Four bosons in a double well, in one dimension

Four bosons (ħ = m = 1) move in the continuum on the whole line, in the potential v(x) = −5 exp(−(x + 1.5)²) − 5.5 exp(−(x − 1.5)²). They have the softened dipolar repulsion w(r) = 0.5/(r² + 1)^(3/2). E is the lowest level, and E′ the second level.

Bounds, including those on v, orbital energies and Onsager's cost, are rounded outwards (lower ones down, upper ones up). Gaps and the percentage recovered come from the printed numbers.

Cutting the line at ±5 with Neumann conditions can only lower E, and v ≥ −0.001 outside. With one, two, three or four particles out there, their repulsion dropped and the rest bounded as below, the energy is at least −11.305 − 0.001 = −11.306, −7.729 − 2 × 0.001 = −7.731, −4.040 − 3 × 0.001 = −4.043 or −4 × 0.001 = −0.004. So a lower bound for |x| < 5 holds on the whole line, up to −11.306.

Inside the cuts, orbitals 1 to 5 have energies of at least −4.040, −3.617, −1.669, −1.216, −0.174. Dropping w gives E ≥ −4 × 4.040 = −16.160.

Onsager: w is positive definite, so the four particles with countercharges 1.1 and 2.1 at −1.5 and 1.5 have energy ≥ 0, self-terms included. In place of their repulsion, v gains 1.1w(|x + 1.5|) + 2.1w(|x − 1.5|), at a cost of ½(4 + 1.1² + 2.1²)w(0) + 2.31w(3) ≤ 2.442. The new levels inside the cuts give E ≥ −4 × 3.183 − 2.442 = −15.174, recovering 64% of w's effect (about 1.53).

A preliminary trial state gives E ≤ −14.63. Bazley's inequality w ≥ P[P(w + c)⁻¹P]⁻¹P − c holds for any projection P and shift c > 0. If P keeps the orbital products with energy under the cutoff −14.63 + 6c, all others stay at or above −14.63, and a finite matrix gives the bound. Projected singly, the pairs in the orbitals (1,1,1,1), even or odd under exchange, would trade means for harmonic means:
pair | number | ⟨w⟩ | 1/⟨1/(w + 0.2)⟩ − 0.2
(1,1) even | 6 | 0.358 | 0.321
First order is about −16.160 + 6 × 0.358 ≈ −14.012. The cutoff −13.43 keeps six states and gives −14.720. The best trial state's main configurations in the first eight orbitals have these uncertified weights.
orbitals | energy | in that matrix's lowest state | in the best trial state
(1,1,1,2) | −3 × 4.040 − 3.617 = −15.737 | 0.9173 | 0.8676
(1,1,2,2) | −2 × 4.040 − 2 × 3.617 = −15.314 | 0.0581 | 0.1087
(1,1,1,1) | −4 × 4.040 = −16.160 | 0.0242 | 0.0204
(1,1,2,5) | −2 × 4.040 − 3.617 − 0.174 = −11.871 | left out | 0.0014
(1,2,3,3) | −4.040 − 3.617 − 2 × 1.669 = −10.995 | left out | 0.0004
(1,2,2,2) | −4.040 − 3 × 3.617 = −14.891 | 0.0002 | 0.0003
all others | – | 0.0002 | 0.0012

Rayleigh–Ritz with walls at ±5 gives upper bounds, and gaps are relative to w's effect, 1.53.
c | cutoff | Neumann states | lower | upper | gap | time
0.2 | −13.43 | 6 | −14.720 | −14.620 | 6.5% | 80 ms
0.5 | −11.63 | 17 | −14.672 | −14.626 | 3.0% | 90 ms
1 | −8.63 | 61 | −14.6402 | −14.6313 | 0.58% | 0.12 s
2 | −2.63 | 389 | −14.6336 | −14.6325 | 0.072% | 0.30 s
3 | 3.37 | 1227 | −14.63281 | −14.63260 | 0.014% | 1.4 s
So −14.63281 ≤ E ≤ −14.63260. Removing particles in turn leaves three particles in [−11.30446, −11.30442], costing 3.32814 to 3.32839, then two particles in [−7.72845, −7.72844], costing 3.57597 to 3.57602, then one particle in [−4.03911, −4.03910], costing 3.68933 to 3.68935.

The same method encloses the other states.
state | bound without w (inside the cuts) | main orbitals and weight | lower | upper | minus E
second level | −15.737 | (1,1,2,2), 89% | −14.49902 | −14.49883 | [0.13358, 0.13398]
third level | −15.314 | (1,1,1,1), 96% | −14.03387 | −14.03350 | [0.59873, 0.59931]

Other repulsions give:
w | E | E′ − E
0.05/(r² + 1)^(3/2) | [−15.94235, −15.94230] | [0.32277, 0.32286]
0.125/(r² + 1)^(3/2) | [−15.62519, −15.62498] | [0.17896, 0.17929]
0.25/(r² + 1)^(3/2) | [−15.18938, −15.18896] | [0.11824, 0.11927]
0.75/(r² + 1)^(3/2) | [−14.1621, −14.1605] | [0.1335, 0.1371]